Frustrating spins 1/2 and 1 on a tetrahedron with a bridging site beside each edge

Sites 1, 2, 3, 4, 6, 8, 10 have spin s = 1; sites 5, 7, 9 have spin s = 1/2. H = Σ J Sᵢ·Sⱼ over 18 bonds:
J = 2 on 1–3, 2–3, 3–4
J = 1 on 1–5, 1–7, 2–5, 2–9, 3–6, 3–8, 3–10, 4–7, 4–9
J = x on 1–2, 1–4, 1–6, 2–4, 2–8, 4–10
As x rises from 0, bound the first point x* at which the ground state's total spin changes.

Bounds are rounded outwards (lower ones down, upper ones up), and the intercepts and slopes of the states' lines are rounded up. Percentages come from the printed bounds.

Write H = A + xB. For x ≤ 0, Lieb–Mattis applies to the sublattices {1,2,4,6,8,10} and {3,5,7,9}, of spins 6×1 = 6 and 1 + 3×1/2 = 5/2, so S = 7/2. Let E be the lowest energy with S = 7/2, and F that of the other 8 sectors. Certified diagonalization (0.4 s) gives, at x = 0:
S | multiplets | energy ≥ | slope ⟨B⟩ ≤
1/2 | 450 | −12.250 | 2.869
3/2 | 708 | −12.959 | 3.737
5/2 | 707 | −13.772 | 4.653
7/2 | 525 | −14.639 | 5.584
9/2 | 300 | −13.023 | 5.544
11/2 | 131 | −10.755 | 5.725
13/2 | 42 | −7.884 | 5.935
The 2 sectors left out have energy ≥ 1.127.

Split B into solvable pieces, with S(…) summing spins:
  0.5 S₁·S(2,6) ≥ −0.5×1×(2 + 1) = −1.5; likewise S₁·S(4,6), S₂·S(1,8), S₂·S(4,8), S₄·S(1,10) and S₄·S(2,10)
Pairs in several pieces get their full J: 2×0.5 = 1 on 1–2, 1–6 (and pairs equivalent by symmetry). So B ≥ −6×1.5 = −9. By Weyl, F ≥ −13.772 − 9x while E's state at x = 0 gives E ≤ −14.638 + 5.584x, so x* ≥ 0.866/14.584 ≥ 0.0593.

E and F are concave, so they lie above their chords and below their states' lines ⟨A⟩ + x⟨B⟩. The spin holds while one of E's lines is under F's chords, and has changed once one of F's lines is under E's chords. A coarse scan first finds the spin changed at x = 1, so start there.
x = 1: E ≥ −10.133 with line −9.639 − 0.493x, and F ≥ −12.06 (S = 1/2) with line −9.044 − 3.014x.
  −14.638 + 5.584x minus F's chord is −0.866 at 0 and 3.006 at 1, so x* ≥ 1×0.866/3.872 ≥ 0.22.
  −9.044 − 3.014x minus E's chord is 5.595 at 0 and −1.925 at 1, so x* ≤ 1×5.595/7.52 ≤ 0.75.
x = 0.5: E ≥ −11.963 with line −14.46 + 4.996x, and F ≥ −11.752 (S = 5/2) with line −13.25 + 2.999x.
  [0, 0.5] is safe: at worst, at 0.5, −11.962 < −11.752.
  −14.46 + 4.996x minus F's chord is −0.21 at 0.5 and 2.596 at 1, so x* ≥ 0.5 + 0.5×0.21/2.806 ≥ 0.53.
  −9.044 − 3.014x minus E's chord is 1.412 at 0.5 and −1.925 at 1, so x* ≤ 0.5 + 0.5×1.412/3.337 ≤ 0.72.
x = 0.6: E ≥ −11.476 with line −14.322 + 4.747x, and F ≥ −11.485 (S = 5/2) with line −12.885 + 2.337x.
  −14.322 + 4.747x minus F's chord is −0.1965 at 0.5 and 0.0112 at 0.6, so x* ≥ 0.5 + 0.1×0.1965/0.2077 ≥ 0.5946.
  −12.885 + 2.337x minus E's chord is 0.2465 at 0.5 and −0.0068 at 0.6, so x* ≤ 0.5 + 0.1×0.2465/0.2533 ≤ 0.5974.
x = 0.596: E ≥ −11.4942 with line −14.3296 + 4.7576x, and F ≥ −11.4936 (S = 5/2) with line −12.9022 + 2.3636x.
  [0.5, 0.596] is safe: at worst, at 0.596, −11.4940 < −11.4936.
  −14.3296 + 4.7576x minus F's chord is −0.0004704 at 0.596 and 0.00996 at 0.6, so x* ≥ 0.596 + 0.004×0.0004704/0.0104304 ≥ 0.5961.
  −12.9022 + 2.3636x minus E's chord is 0.0007056 at 0.596 and −0.00804 at 0.6, so x* ≤ 0.596 + 0.004×0.0007056/0.0087456 ≤ 0.5964.

So 0.5961 ≤ x* ≤ 0.5964. The width is 0.050% of the lower end, and Weyl's bound reached 9.9% of that end. To first order in x, S = 1/2 would cross at (−12.25 + 14.639)/(5.584 − 2.869) ≈ 0.880. Classical spins start to cant near 0.534. Further diagonalization finds a ground state with S = 5/2 at x = 0.598; S = 1/2 at x = 1, 1.5, 2 and 3; S = 3/2 at x = 5; S = 5/2 at x = 10.